Lehmann's bounds on two ³A₁′ levels of two electrons on six charges 3/2 (centred trigonal bipyramid, R = 1.5 bohr)

Two electrons move in the continuum around fixed point charges: X(2) and X(3) are the poles of a trigonal bipyramid and X(4), X(5) and X(6) its equator, all at a distance R from X(1) at its centre, where R = 1.5. In atomic units Ĥ = h₁ + h₂ + 1/r₁₂, with h = −∇²/2 − (3/2)/r_X(1) − (3/2)/r_X(2) − (3/2)/r_X(3) − (3/2)/r_X(4) − (3/2)/r_X(5) − (3/2)/r_X(6). Energies omit the Coulomb energy among the centres, 5·(9/4)/1.5 + 6·(9/4)/2.1213 + 3·(9/4)/2.5981 + (9/4)/3 ≈ 17.212. The point group is D3h, with X(1) at (0, 0, 0), X(2) at (0, 0, 1.50) and X(4) at (1.50, 0, 0) and the others placed by symmetry. In the sector ³A₁′ (totally symmetric), the levels are E₀ ≤ E₁ ≤ …, with each multiplet counted once. Enclose the lowest few together.

Energy bounds are rounded outwards (lower ones and ρ down, upper ones up), and certified gaps are rounded up. The height above E₀ and its percentage come from the printed bounds.

The states of h below −2.09 are counted by the eigenvalues above 1 of its Birman–Schwinger kernel. Expanding that in 1224 Sturmians, with a bound on the rest, shows that eigenvalue number 23 is at most 0.979, so there are only 22: 6×a₁′ + 3×a₂″ + 4×e′ + 2×e″ + a₂′. Gaussian orbitals |i⟩ approximate those, and e′ + e″ + a₂″ more allow for correlation. Bounds on their residuals prove h ≥ Σ eᵢ|i⟩⟨i| − 2.09(1 − P), where P projects on all 27. These are the main ones used below, with their radius about the centre of charge, their mean inverse distance from each kind of centre (which shows where they sit) and their e:

orbital | √⟨r²⟩ | ⟨1/r_X(1)⟩ | ⟨1/r_X(2)⟩ | ⟨1/r_X(4)⟩ | e
1a₁′ | 0.991 | 1.61 | 0.68 | 0.67 | −6.097
1e′ | 1.52 | 0.78 | 0.52 | 0.83 | −4.676
2a₁′ | 1.70 | 0.73 | 1.04 | 0.54 | −4.136
3a₁′ | 1.7 | 1.08 | 0.51 | 0.76 | −4.001
2e′ | 1.8 | 0.66 | 0.49 | 0.63 | −3.340
4a₁′ | 2.5 | 0.48 | 0.43 | 0.51 | −2.508
5a₁′ | 2.9 | 0.58 | 0.43 | 0.40 | −2.284
6a₁′ | 3.1 | 0.41 | 0.41 | 0.38 | −2.139

Without repulsion a configuration has its bare energy, the sum of its e. A state with an electron outside P is only known to lie above −6.097 − 2.09 = −8.187, a ceiling on every bound from these orbitals. Bazley's projection restores part of the repulsion: by Cauchy–Schwarz, 1/r₁₂ is at least the operator that is (Q r₁₂ Q)⁻¹ on a set Q of configurations and 0 elsewhere, so that replacement lowers every level.

Alone in Q, a configuration is lifted by 1/⟨r₁₂⟩, which is less than its true ⟨1/r₁₂⟩, while the others stay at their bare energies. The lowest few are:

sector | configuration | bare | ⟨r₁₂⟩ | bare + 1/⟨r₁₂⟩ | ⟨1/r₁₂⟩
³A₁′ | 1a₁′ 2a₁′ | −6.097 − 4.136 = −10.233 | 1.877 | −9.70 | 0.600
³A₁′ | 1a₁′ 3a₁′ | −6.097 − 4.001 = −10.098 | 1.865 | −9.56 | 0.607
³A₁′ | 1a₁′ 4a₁′ | −6.097 − 2.508 = −8.605 | 2.565 | −8.22 | 0.452
³A₁′ | 1a₁′ 5a₁′ | −6.097 − 2.284 = −8.381 | 2.817 | −8.03 | 0.433
³A₁′ | 1a₁′ 6a₁′ | −6.097 − 2.139 = −8.236 | 3.077 | −7.91 | 0.385
³A₁′ | 2a₁′ 3a₁′ | −4.136 − 4.001 = −8.137 | 2.288 | −7.70 | 0.496
³A₁′ | 1e′ 2e′ | −4.676 − 3.340 = −8.016 | 2.573 | −7.63 | 0.443

That projection supplies a ρ ≤ Eₙ. Take the lowest n Ritz functions ψ of K correlated Gaussians, with upper bounds λ and residuals r = (Ĥ − λ)ψ. If their matrix of (Ĥ − x)(Ĥ − ρ) has k negative eigenvalues, then at least k levels lie between x and ρ, so Eₙ₋ₖ > x. That is Lehmann's bound. Even with half its kinetic energy, h is certified to stay above −7.8. So with T the electrons' kinetic energy and any s > 0, Ĥ + c ≥ (T + s)/2 for c = 15.6 + s/2. Dividing the product by Ĥ + c gives a weighted bound, in which (ρ + c)μ takes the place of ‖r‖² when x is near λ, for a certified μ ≥ 2⟨r|(T + s)⁻¹|r⟩. For comparison, "one by one" estimates the gap from applying that to single functions from the top down, each taking as its ρ the better of the result for the level above and Bazley's bound on it.

³A₁′ has 6·5/2 (a₁′⊗a₁′) + 4·3/2 (a₂″⊗a₂″) + 5·4/2 (e′⊗e′) + 3·2/2 (e″⊗e″) = 34 configurations. With Q made from the lowest orbitals:

orbitals | size of Q | E₀ ≥ | E₁ ≥ | E₂ ≥
5 | 1 | −10.098 | −9.701 | −8.605
8 | 4 | −9.696 | −9.560 | −8.605
12 | 7 | −9.686 | −9.558 | −8.605
22 | 25 | −9.675 | −9.540 | −8.207
24 | 29 | −9.675 | −9.537 | −8.207
27 | 34 | −9.671 | −9.536 | −8.206

Take n = 2, ρ = −8.206, s = 2 and c = 16.6. In brackets is each Ritz value's gap to its weighted lower bound, with both rounded outwards:

K | λ₀ | λ₁ | seconds
4 | −9.459 (2.043) | −9.266 (1.493) | 0.2
8 | −9.592 (0.699) | −9.432 (0.734) | 0.5
16 | −9.623 (0.261) | −9.487 (0.201) | 1.3
32 | −9.640 (0.051) | −9.497 (0.062) | 4.4
64 | −9.6438 (0.0082) | −9.5010 (0.0098) | 19
128 | −9.6443 (0.0016) | −9.5016 (0.0017) | 76

At K = 128, the certified gaps compare with the estimates from the matrix's diagonal alone:

level | ‖r‖²/(ρ − λ) | unweighted gap | μ(ρ + c)/(ρ − λ) | weighted gap | one by one
E₀ | 0.273/1.4383 ≈ 0.19 | 0.20 | 0.000261·8.394/1.4383 ≈ 0.0015 | 0.0016 | 0.013
E₁ | 0.302/1.2956 ≈ 0.23 | 0.24 | 0.000247·8.394/1.2956 ≈ 0.0016 | 0.0017 | 0.0016

level | leading configurations (uncertified) | best enclosure | height above E₀
E₀ | 1a₁′ 2a₁′ 99% | [−9.6459, −9.6443] | —
E₁ | 1a₁′ 3a₁′ 99% | [−9.5033, −9.5016] | [0.1410, 0.1443] (±1.2%)